The mixture A₂₀B in a three-dimensional trap, with Gaussian forces

20 bosons A of mass 3 and one particle B of mass 1 move in ℝ³, each with p²/2m + ½mx² (ħ = ω = 1). A pair at distance r has V = 0.1 exp(−r²/4) for AA and V = 0.2 exp(−r²/4) for AB. E is the ground-state energy.

Bounds, including those on the pairs' levels, are rounded outwards (lower ones down, upper ones up). The gap and percentages come from the printed numbers.

The total mass is 60 + 1 = 61. Post's identity makes H − 3/2 a sum of pair terms ½wp² + ½kr² + V, with k = mm′/61 and w = (m + m′)²/(61mm′). Bazley's projection certifies their levels.
pair | number | k | w | √(wk) | first order | level ≥
AA | 190 | 9/61 | 4/61 | 0.09836 | 0.1475 + 0.0794 | 0.2258
AB | 20 | 3/61 | 16/183 | 0.06557 | 0.0984 + 0.1299 | 0.2125
So E ≥ 1.5 + 190 × 0.2258 + 20 × 0.2125 = 48.6520.

The internal kinetic energy of A₂₀ can be reshared, since any normalized mix of pᵢ − P/N, pⱼ − P′/N′ and two species' relative momentum is conjugate to r, with P and P′ their total momenta. A share s from N bosons of total mass M gives like pairs w = 4s/M, and n unlike pairs √w = Σ√(s(N − 1)²/Mn) + √((M + M′)²/61MM′n). A gives 0.993 (was 60/61) to AA and 0.007 (was 1/61) to AB (0.21 s to optimize).
pair | w, rounded down | √(wk) | first order | level ≥
AA | 0.993 × 1/15 ≥ 0.066200 | 0.09883 | 0.1482 + 0.0793 | 0.2264
AB | [√(0.007 × 361/1200) + √(61/1200)]² ≥ 0.073631 | 0.06018 | 0.0903 + 0.1340 | 0.2078
Now E ≥ 1.5 + 190 × 0.2264 + 20 × 0.2078 = 48.6720.

From above take exp(−½Σar²), with a = 0.13 for AA and 0.028 for AB. A pair has ⟨r²⟩ = (3/2)R and ⟨exp(−r²/4)⟩ = (1 + R/4)^(−3/2), where R is its resistance in a network of conductances a. Modes within A have stiffness 20 × 0.13 + 1 × 0.028 = 2.628. Energies are rounded up.
pair | R | (3/4)a(1/m + 1/m′) | (3/4)kR | ⟨V⟩ | all such pairs
AA | 2/2.628 ≈ 0.761035 | 0.065000 | 0.084213 | 0.077009 | 42.982180
AB | (19/20)/2.628 + 1/0.5600 ≈ 2.14721 | 0.028000 | 0.079201 | 0.104980 | 4.243620
With the centre of mass, E ≤ 48.7258.

So 48.6720 ≤ E ≤ 48.7258. The gap 0.0538 is 0.32% of the trial state's Σ|⟨V⟩| = 16.7, and resharing closed 27% of Post's. Gaussians of the unrounded widths overshoot the reshared levels by totals of 0.0118 for AA and 0.0420 for AB, leaving under 0.0001 for the trial state's extra kinetic energy and rounding.

Changing only AB gives:
V for AB | A's share to AB | Post | reshared | upper
−0.2 exp(−r²/4) | 0.044 | 43.570 | 43.647 | 43.672
0.1 exp(−r²/4) | 0.012 | 47.596 | 47.603 | 47.615
0.4 exp(−r²/4) | 0.006 | 50.172 | 50.209 | 50.555